Sturmian bounds for H₆⁵⁺ as a piece of the face-centred cubic lattice

Nuclei 1–6, each of charge 1, are fixed at (0,1,0), (0,1,2), (1,0,0), (1,1,1), (2,0,1) and (2,2,1), in units of 2/√2. An electron in ℝ³, at distances r₁, …, r₆ from them, has H = −½Δ − 1/r₁ − … − 1/r₆ in atomic units. We enclose its ground energy E.

Bounds are rounded outwards (lower ones down, upper ones up), and the ratios Mv/v up for E's lower bound and down for its upper one. Gaps and percentages of −E come from the printed bounds.

The point group C₂ makes the sites within {1,5} and {2,6} equivalent. The table gives the distances Rᵢⱼ, the potential of the other charges Zⱼ, and ⟨H⟩ (rounded up) in each nucleus's own 1s orbital. Distances, overlaps and matrices are shown rounded, but used unrounded.
site | to 1 | to 2 | to 3 | to 4 | to 5 | to 6 | Σ Zⱼ/Rᵢⱼ | 1s energy
1 | 0 | 2.83 | 2 | 2 | 3.46 | 3.46 | 1.93 | −2.36
2 | 2.83 | 0 | 3.46 | 2 | 3.46 | 3.46 | 1.72 | −2.18
3 | 2 | 3.46 | 0 | 2 | 2 | 3.46 | 2.08 | −2.49
4 | 2 | 2 | 2 | 0 | 2 | 2 | 2.50 | −2.86
Site 4 gives E ≤ −2.86, and merging all 6 units of charge gives E ≥ −18.

In the inner product of −½Δ + k²/2, k/rᵢ = Σₙ Pᵢₙ/n, where Pᵢₙ projects on the n² Sturmians of shell n about site i (hydrogen orbitals, all with exponent k). So H ≥ −k²/2 exactly when K = Σ ZᵢPᵢₙ/n is at most k (Birman–Schwinger). Past shell N, replacing 1/n by 1/(N+1) raises K and gives a lower bound on E, while replacing it by 0 gives an upper bound. As Σₙ Pᵢₙ = 1, either leaves a finite matrix.

For N = 1, K ≤ 3 + ½Σ ZᵢPᵢ₁, and that sum's nonzero eigenvalues are those of Mᵢⱼ = S(Rᵢⱼ)Zⱼ, with the overlap S(R) = (1+kR)e^(−kR). For a positive v, the top one lies between the least and greatest (Mv)ᵢ/vᵢ (Collatz–Wielandt). At k = 3.55, S(2) = 0.0067 and the rest are under 0.0005. With v = 1 the greatest ratio is 1.034. So K ≤ 3 + 1.034/2 ≤ 3.55, and E ≥ −6.30125.
For the upper bound, K ≥ Σ ZᵢPᵢ₁. At k = 1.55, S(2) = 0.185, S(2.83) = 0.067 and S(3.46) = 0.030. Here are M, with its columns summed over equivalent sites, and a v:
M | 1,5 | 2,6 | 3 | 4 | v | Mv/v
1 | 1.030 | 0.097 | 0.185 | 0.185 | 4 | 1.610
2 | 0.097 | 1.030 | 0.030 | 0.185 | 3 | 1.577
3 | 0.369 | 0.059 | 1 | 0.185 | 5 | 1.552
4 | 0.369 | 0.369 | 0.185 | 1 | 6 | 1.584
So K reaches 1.552 ≥ 1.55, and E ≤ −1.20125.

More shells, with k tuned, give these bounds in interval arithmetic. Only functions invariant under C₂ are needed, as the ground state is positive.
N | functions | tail 6/(N+1) | lower | upper | gap/(−E) | time
1 | 4 | 3 | −6.17 | −1.22 | 164% | 10 ms
2 | 16 | 2 | −3.77 | −1.87 | 63% | 10 ms
3 | 44 | 3/2 | −3.18 | −2.45 | 24% | 10 ms
4 | 92 | 6/5 | −3.07 | −2.84 | 7.6% | 20 ms
6 | 276 | 6/7 | −3.035 | −3.002 | 1.1% | 60 ms
8 | 616 | 2/3 | −3.028 | −3.012 | 0.53% | 0.3 s
12 | 1956 | 6/13 | −3.0238 | −3.0191 | 0.16% | 6.2 s
From N = 8 to 12 the gap falls like N^−3.0. The upper bound passes site 4's −2.86 by N = 6. An uncertified Ritz calculation in 294 Gaussians gives −3.0220.

A cut only misprices the weight beyond it. Here, uncertified, are the N = 12 trial state's weights ⟨Pᵢₙ⟩ in percent, the Gaussians' ⟨1/rᵢ⟩ = −∂E/∂Zᵢ, and the same derivative of the N = 2 lower bound.
site | n=1 | 2 | 3 | 4 | 5 | 6 | n>6 | ⟨1/rᵢ⟩ | at N=2
1 | 7.2 | 19.0 | 33.8 | 28.1 | 8.0 | 1.3 | 2.6 | 0.559 | 1.04
2 | 2.5 | 9.5 | 26.3 | 35.8 | 19.2 | 3.2 | 3.5 | 0.447 | 0.870
3 | 12.8 | 25.3 | 33.7 | 20.8 | 4.2 | 1.1 | 2.1 | 0.650 | 1.21
4 | 45.8 | 35.5 | 13.8 | 3.4 | 0.4 | 0.4 | 0.7 | 1.05 | 1.47
So ⟨−½Δ⟩ ≈ −3.022 + 2×0.559 + 2×0.447 + 0.650 + 1.05 ≈ 0.69. Cutting only some sites from 8 shells to 2 drops the lower bound from −3.028 to −3.302 for {2,6} (9.1% of −E), −3.186 for {1,5} (5.2%), −3.084 for {3} (1.9%) and −3.040 for {4} (0.40%).

Taking one nucleus away, with the others fixed, releases its repulsion less the rise in E:
removed | N | new E | repulsion lost | net energy released
1 | 8 | [−2.541, −2.527] | [1.9309, 1.9310] | [1.434, 1.453]
2 | 8 | [−2.617, −2.603] | [1.7195, 1.7196] | [1.298, 1.318]
3 | 16 | [−2.4818, −2.4799] | [2.0773, 2.0774] | [1.5334, 1.5401]
4 | 10 | [−2.2285, −2.2189] | 2.5 | [1.695, 1.710]
Losing nucleus 4 provably releases most among these.